The saturation field of the Kondo lattice model on the chain

Spin-½ electrons move on an infinite one-dimensional lattice. Each site i also has a localized spin ½, labelled i′. The bonds are j–(j+1). Each site has two bonds.

  H = −Σ_bonds t T_ij + Σ_sites J_K S_i·S_i′,

with T_ij = Σ_σ (c†_iσ c_jσ + h.c.), n_i = n_i↑ + n_i↓ and S_i the spin at i. Here t = 1 and J_K = 1. There is n = 1 electron per site. A field adds −ω times the total Sᶻ. What is the least ω = ω_c at which the state with all spins up is a ground state?

Bounds are rounded outwards (lower ones down, upper ones up), and Lanczos's values of Δ up. Percentages come from the printed bounds.

A lower bound on ω_c. The polarized state cannot hop, and is an eigenstate of H with energy 0.25 per site. If one flipped spin changes H by Δ, a dilute gas of them wins for ω < −Δ. Apply S⁻_i, summed over the cells R with phase exp(ikR) at k = π. Lanczos's recursion from this state has the diagonal elements −0.5, −0.5, −0.5, −0.5, −0.5 and squared couplings 8.25, 128/33, 136/33, 66/17. Two vectors give Δ = −0.5 − √(0 + 8.25) ≤ −3.3722, and further ones −3.9826, −4.2125 and −4.3164.
A larger basis has every configuration, up to translation, that H reaches in a few steps from a flip within one site. With 26 of them, the lowest Δ is about −1.000 at k = 0, −1.561 at π/6, −2.497 at π/3, −3.315 at π/2, −3.945 at 2π/3, −4.341 at 5π/6 and −4.476 at π. At k = π the proved bounds are:
steps | configurations | ω_c is at least
1 | 4 | 3.3722
2 | 6 | 3.9882
3 | 8 | 4.2125
4 | 10 | 4.3175
6 | 14 | 4.4090
9 | 20 | 4.4572
12 | 26 | 4.4758
The flip can also fall apart. A hole at k = π changes H by at most −2.2500, and a distant down electron at k = 0 by at most −2.2500, so ω_c ≥ 4.5, which is better.

An upper bound. Spread the terms of one cell of H − ωSᶻ over equivalent places in a cluster operator h. The whole is then a positive sum of symmetric copies of h, so if all spins up is lowest in each, it is an exact ground state. The table has the least ω for which this was proved, with each type of term's total shared equally and with the shares optimized.
row | sites | bonds | equal weights | optimized | excess over 4.5 | seconds
(a) | 0 1 | 1 | 4.532 | 4.532 | 0.71% | <0.1
(b) | 0 1 2 | 2 | 4.765 | 4.521 | 0.47% | <0.1
(c) | 0 1 2 3 | 3 | 4.833 | 4.516 | 0.36% | 0.3

Row (a), with sites numbered from 1 as listed, has bonds 12. At ω = 4.54, take
  h = −T_12 + (S_1·S_1′ + S_2·S_2′)/2 − 4.54(Sᶻ_1 + Sᶻ_2)/2 − 4.54(Sᶻ_1′ + Sᶻ_2′)/2.
All spins up has −4.29. With Sᶻ lower by ½, 1, 3/2, … the lowest levels exceed that by about 0.01, 0.004, 1.88, 2.23, 4.15, 4.54, 6.82, 9.08. So ω_c ≤ 4.54. The table's 4.532 has a separate certificate, not shown, with less rounded coefficients.

Row (c) is best, and equal weights reach only 4.532. Result: 4.5 ≤ ω_c ≤ 4.516. So no larger complex can lie more than 0.016 per flip below the best of the trial states. The upper bound comes from row (c), by a separate certificate that is not shown.